Weighted cluster bounds for the attractive Hubbard model on the tetramerized chain at n = 1

Spin-½ electrons move on an infinite one-dimensional lattice with sites A, B, C and D in each cell. Each cell's bonds, with the far end's cell offset in brackets, are of three types:
  α (in tetramers): A–B, C–D, with t = 1
  β (in tetramers): B–C, with t = 1
  γ (between tetramers): D–A(1), with t = 0.8
Each site has two bonds.

  H = −Σ_bonds t T_ij + Σ_sites (U/2) q_i²,

with T_ij = Σ_σ (c†_iσ c_jσ + h.c.) and q_i = n_i − 1. Here U = −8. There is n = 1 electron per site, and e is the ground-state energy per site. How well do clusters of 2 to 8 sites, and stars, bound e from below?

Bounds are rounded outwards (lower ones down, upper ones up), and levels are rounded down unless marked “about”. Unless stated otherwise, gaps and percentages come from the printed numbers.

Single bonds. Sharing each site's terms equally among its bonds writes H as a sum of two-site operators h.
  α, 2 per cell (1 = A, 2 = B): h = −T_12 − 2(q_1² + q_2²). With N = 0 to 4 electrons the lowest levels are −4, −3, −2 − 2√2 ≥ −4.8285, −3 and −4.
  β, 1 per cell (1 = B, 2 = C): the same h as α.
  γ, 1 per cell (1 = D, 2 = A): h = −0.8 T_12 − 2(q_1² + q_2²). The levels are −4, −2.8, −2 − 0.4√41 ≥ −4.5613, −2.8 and −4.
The minima add, so e ≥ [2 × (−4.8285) − 4.8285 − 4.5613]/4 = −4.7617.

Stars. Give each site its own terms and half of each of its bonds. Its neighbours then enter through a single orbital 2, with hopping ½√(Σt²).
  A and D: Σt² = 1² + 0.8², so h = −√0.41 T_12 − 4 q_1², with lowest levels −4, −4.1, −2 − 0.2√141 ≥ −4.3749, −4.1 and −4 for N = 0 to 4.
  B and C: Σt² = 2 × 1², so h = −√0.5 T_12 − 4 q_1², with lowest levels −4, −2 − 1.5√2 ≥ −4.1214, −2 − √6 ≥ −4.4495, −2 − 1.5√2 ≥ −4.1214 and −4 for N = 0 to 4.
So e ≥ [2 × (−4.3749) + 2 × (−4.4495)]/4 = −4.4122.

Upper bounds come from trial states. Uncorrelated sites, filled at random so as to minimize just the on-site terms, have energy −4. A Hartree–Fock state (densities that differ by up to 1.90 on equivalent sites) gives e ≤ −4.22429. Matrix-product states of bond dimension 16 and 40 give e ≤ −4.30559 and −4.30565. A gap is the distance from a lower bound to −4.30565, relative to the energy −4 + 4.30565 = 0.30565 gained over the uncorrelated sites.

Anderson's clusters. Averaging a ground state over the lattice's symmetries keeps its energy and gives equivalent terms equal means. The equivalent sites are A ~ D and B ~ C. So if a cluster operator h has the same total coefficient, for each type of term, as one cell of H, then 4e = ⟨h⟩, which is at least the lowest level λ of h over all sectors of particle number and Sᶻ. Particle–hole symmetry makes a chemical potential unnecessary. A cluster's means refer to the lowest state of h, or to a mixture if there are several. Several clusters (I, II, …) may share h, and then their λ add. In equal sharing, each of them counts once for every symmetric copy that it has per cell. The table gives the lower bound on e when each total is shared equally, and when the shares are optimized. Sites are named by position, so B1 is site B of cell 1.
row | sites | bonds | largest sector | equal weights | optimized | gap | seconds
(a) | A0 B0 C0; C0 D0 A1 | 1α 1β; 1α 1γ | 9 | −4.46125 | −4.37537 | 23% | <0.1
(b) | B0 C0 D0 A1 | 1α 1β 1γ | 36 | −4.48296 | −4.34300 | 12% | <0.1
(c) | A0 B0 C0 D0 A1 | 2α 1β 1γ | 100 | −4.37246 | −4.31811 | 4.1% | 0.1
(d) | B0 C0 D0 A1 B1 C1 | 2α 2β 1γ | 400 | −4.37134 | −4.31763 | 3.9% | 0.2
(e) | A0 B0 C0 D0 A1 B1 C1 | 3α 2β 1γ | 1225 | −4.35982 | −4.30919 | 1.2% | 1
(f) | A0 B0 C0 D0 A1 B1 C1 D1 | 4α 2β 1γ | 4900 | −4.36301 | −4.30877 | 1.0% | 6
With equal weights (b) and (f) each lose to some smaller cluster. Optimized, (b) with 4 sites beats every equal-weight row.

Number the sites as listed, from 1. Row (a) has bonds α 12, β 23 in I and α 12, γ 23 in II. Its optimized weights round to
  h on I = −1.17 T_12 − T_23 − 1.52 q_1² − 7.63 q_2² + 0.12 q_3².
  h on II = −0.83 T_12 − 0.8 T_23 − 6.02 q_2² − 0.46 q_3² − 0.49 q_1².
With 0, 1, 2, … electrons the lowest levels are about −9.03, −9.29, −9.898, −9.898, −9.898, −9.29, −9.03 on I; −6.97, −6.73, −7.604, −7.26, −7.604, −6.73, −6.97 on II. The proved minima give e ≥ [−9.89770 − 7.60396]/4 ≥ −4.37542. A separate certificate, not shown, has less rounded coefficients, and its own minima over all particle numbers give −4.37537.

Row (c) has bonds α 12 34, β 23, γ 45. Its optimized weights round to
  h = −0.42 T_12 − 1.58 T_34 − T_23 − 0.8 T_45 − 0.19 q_1² − 7.87 q_4² + 0.06 q_5² − 2.97 q_2² − 5.03 q_3².
The levels are about −16.00, −16.15, −17.00, −17.08, −17.272, −17.272, −17.272, −17.08, −17.00, −16.15, −16.00. The proved minimum gives e ≥ −17.27246/4 ≥ −4.31812. A separate certificate with less rounded coefficients gives −4.31811.

Row (d) has bonds α 23 45, β 12 56, γ 34. Its optimized weights round to
  h = −2(T_23 + T_45)/2 − (T_12 + T_56)/2 − 0.8 T_34 − 8(q_3² + q_4²)/2 + 0.01(q_1² + q_6²)/2 − 8.01(q_2² + q_5²)/2.
The levels are about −16.00, −16.07, −16.71, −16.77, −17.22, −17.22, −17.271, −17.22, −17.22, −16.77, −16.71, −16.07, −16.00. The proved minimum gives e ≥ −17.27051/4 ≥ −4.31763.

Row (e) has bonds α 12 34 56, β 23 67, γ 45. In its certificate, h is the sum over rows of the coefficient times the average of the operators.
operators | equal share | mean at equal shares (uncertified) | optimized coefficient, rounded
T_ij on α bonds, total −2:
  T_12 | 1/3 | 0.93 | −0.24
  T_34 | 1/3 | 0.75 | −1.04
  T_56 | 1/3 | 0.67 | −0.72
T_ij on β bonds, total −1:
  T_23 | 1/2 | 0.41 | −0.7
  T_67 | 1/2 | 0.68 | −0.3
q_i² on A and D, total −8:
  q_1² | 1/3 | 0.94 | 0.03
  q_4² | 1/3 | 0.90 | −4.55
  q_5² | 1/3 | 0.91 | −3.48
q_i² on B and C, total −8:
  q_2² | 1/4 | 0.92 | −1.95
  q_3² | 1/4 | 0.93 | −3.75
  q_6² | 1/4 | 0.92 | −2.32
  q_7² | 1/4 | 0.96 | 0.02
The terms that leave no choice add −0.8 T_45.
The levels are about −16.00, −16.06, −16.71, −16.77, −17.12, −17.17, −17.237, −17.237, −17.237, −17.17, −17.12, −16.77, −16.71, −16.06, −16.00. The proved minimum gives e ≥ −17.23703/4 ≥ −4.30926. A separate certificate with less rounded coefficients gives −4.30919. Equal weights let ⟨T_67⟩ exceed ⟨T_23⟩ by 0.27, and the optimum brings both to about 0.53.

Reweighting (e) gains 0.05063, or 93% of its gap at equal weights. By the unrounded bounds of separate runs, reweighting only q_i² gives 53% of that gain and only T_ij gives 8%.

The gap 0.00354 of (e) splits among the terms of H by the difference of their uncertified means:
term | coefficient per site | mean in the bound | in the best trial state | part of the gap
T_ij on α bonds | −0.5 | 0.75334 | 0.79127 | −0.0190
T_ij on β bonds | −0.25 | 0.53256 | 0.47326 | 0.0148
T_ij on γ bonds | −0.2 | 0.39873 | 0.33230 | 0.0133
q_i² on A and D | −2 | 0.93550 | 0.93682 | −0.0026
q_i² on B and C | −2 | 0.92431 | 0.92581 | −0.0030

Result: −4.30877 ≤ e ≤ −4.30565, a gap of 1.0%. The lower bound comes from row (f), by a separate certificate that is not shown. The best mean-field energy found, −4.22429, is too high by 0.08136 to 0.08448.